Two atoms in a one-dimensional trap with a point barrier

Atoms A and B of masses 4 and 1 move on a continuous line, each in a harmonic trap with ħ = ω = 1, at whose centre sits a fixed point barrier C. Pairs repel by gδ(x − x′), with g(AB) = 0.5, g(AC) = 1 and g(BC) = 10. E is the lowest level of odd parity.

Bounds are rounded outwards (lower ones down, upper ones up). Gaps come from the printed numbers.

In mass-scaled coordinates this is a plane oscillator, where a pair of reduced mass μ makes a δ line of strength γ = g√μ: 0.5√(4/5) = 0.44721 for AB, 1√4 = 2.0000 for AC and 10√1 = 10.000 for BC. Each ordering fills a wedge of angle φ, with cos²φ = (4/5) × 4/4² = 1/5 (63.435°) for BAC, cos²φ = (4/5) × 1/1² = 4/5 (26.565°) for ABC and φ = 90° for ACB. Free levels are 2, 2, 4, 4, 4, 4, 6, 6, …, and hard cores on all three pairs give 1 + 180°/90.000° in ACB, so 2 ≤ E ≤ 3.

In the free states with (1, 0) and (0, 1) quanta along and across AB, √π V = 0.44721 × [[1, 0], [0, 0]] + 2.0000 × [[1/5, 2/5], [2/5, 4/5]] + 10.000 × [[4/5, −2/5], [−2/5, 1/5]] ≈ [[8.847, −3.200], [−3.200, 3.600]], with eigenvalues 2.086 and 10.361, so first order estimates 2 + 2.086/√π = 3.177, beyond even the hard-core value.

Weinstein weakens each line by letting it act on only n Hermite modes. With G their free resolvent, each negative eigenvalue of 1/γ + G(ε) is a level lifted above ε. Take ε = 2.63 and the mode x exp(−x²/2), which leaves 1.13 for the motion across. On one line G = Γ(−0.315)/2Γ(0.185) = −0.4211. Between lines whose directions differ by θ, √π G = Σⱼ C(2j, j) 4⁻ʲ cos²ʲ⁻¹θ (cos²θ − 2j sin²θ)/(2j + 2 − ε):
AB and AC, θ = 63.435°: √(1/5) × [−1/0.63 − (7/10)/1.37 − (9/40)/3.37 − (23/400)/5.37 − (217/16000)/7.37 + …], so the whole series gives G = −0.5495
AB and BC, θ = 26.565°: √(4/5) × [−1/0.63 + (1/5)/1.37 − (2/25)/5.37 − (14/125)/7.37 + …], so G = −0.7732
AC and BC, θ = 180° − 90.000°: G = 0 at a right angle.
On AB, AC and BC, 1/γ + G = [[2.2361 − 0.4211, −0.5495, −0.7732], [−0.5495, 0.5000 − 0.4211, 0], [−0.7732, 0, 0.1000 − 0.4211]], with eigenvalues −0.620, −0.0028 and 2.20. Of two free levels under 2.63, none can stay, so E ≥ 2.63. At 2.68, [[1.890, −0.525, −0.712], [−0.525, 0.154, 0], [−0.712, 0, −0.246]] lifts one of two, too few.

Rayleigh–Ritz with polynomials in each wedge's polar coordinates gives upper bounds. Gaps are relative to the shift from 2, about 0.633.
n | trial functions | lower | upper | gap | time
1 | 6 | 2.63 | 2.76 | 21% | 0.13 s
2 | 18 | 2.6329 | 2.6361 | 0.51% | 0.17 s
4 | 60 | 2.633042 | 2.633067 | 0.0039% | 0.24 s
8 | 126 | 2.6330592 | 2.6330625 | 0.00052% | 0.38 s
16 | 270 | 2.63306186 | 2.63306240 | 8.5×10⁻⁵% | 0.91 s
So 2.63306186 ≤ E ≤ 2.63306240. Eight modes give 2.583 without AB (whose trial ⟨V⟩ is 0.027), 2.037 without AC (whose trial ⟨V⟩ is 0.270) and 2.149 without BC (whose trial ⟨V⟩ is 0.007).

The same methods enclose the other low levels of this symmetry.
level | free | bounds (lower at n = 8) | all cores hard
second | 2 | [3.024613, 3.024632] | 1 + 180°/63.435° ≈ 3.838 in BAC
third | 4 | [4.528076, 4.528085] | 3 + 180°/90.000° ≈ 5.000 in ACB
fourth | 4 | [4.637404, 4.637408] | 1 + 360°/90.000° ≈ 5.000 in ACB
fifth | 4 | [4.944682, 4.944721] | 3 + 180°/63.435° ≈ 5.838 in BAC
sixth | 4 | [5.051751, 5.051780] | 1 + 360°/63.435° ≈ 6.675 in BAC

Scaling all couplings:
g(AB), g(AC), g(BC) | lower at n = 16 | upper
0.05, 0.1, 1 | 2.1095293 | 2.1095294
0.25, 0.5, 5 | 2.4202070 | 2.4202073
1, 2, 20 | 2.8122931 | 2.8122937
5, 10, 100 | 2.9655470 | 2.9655472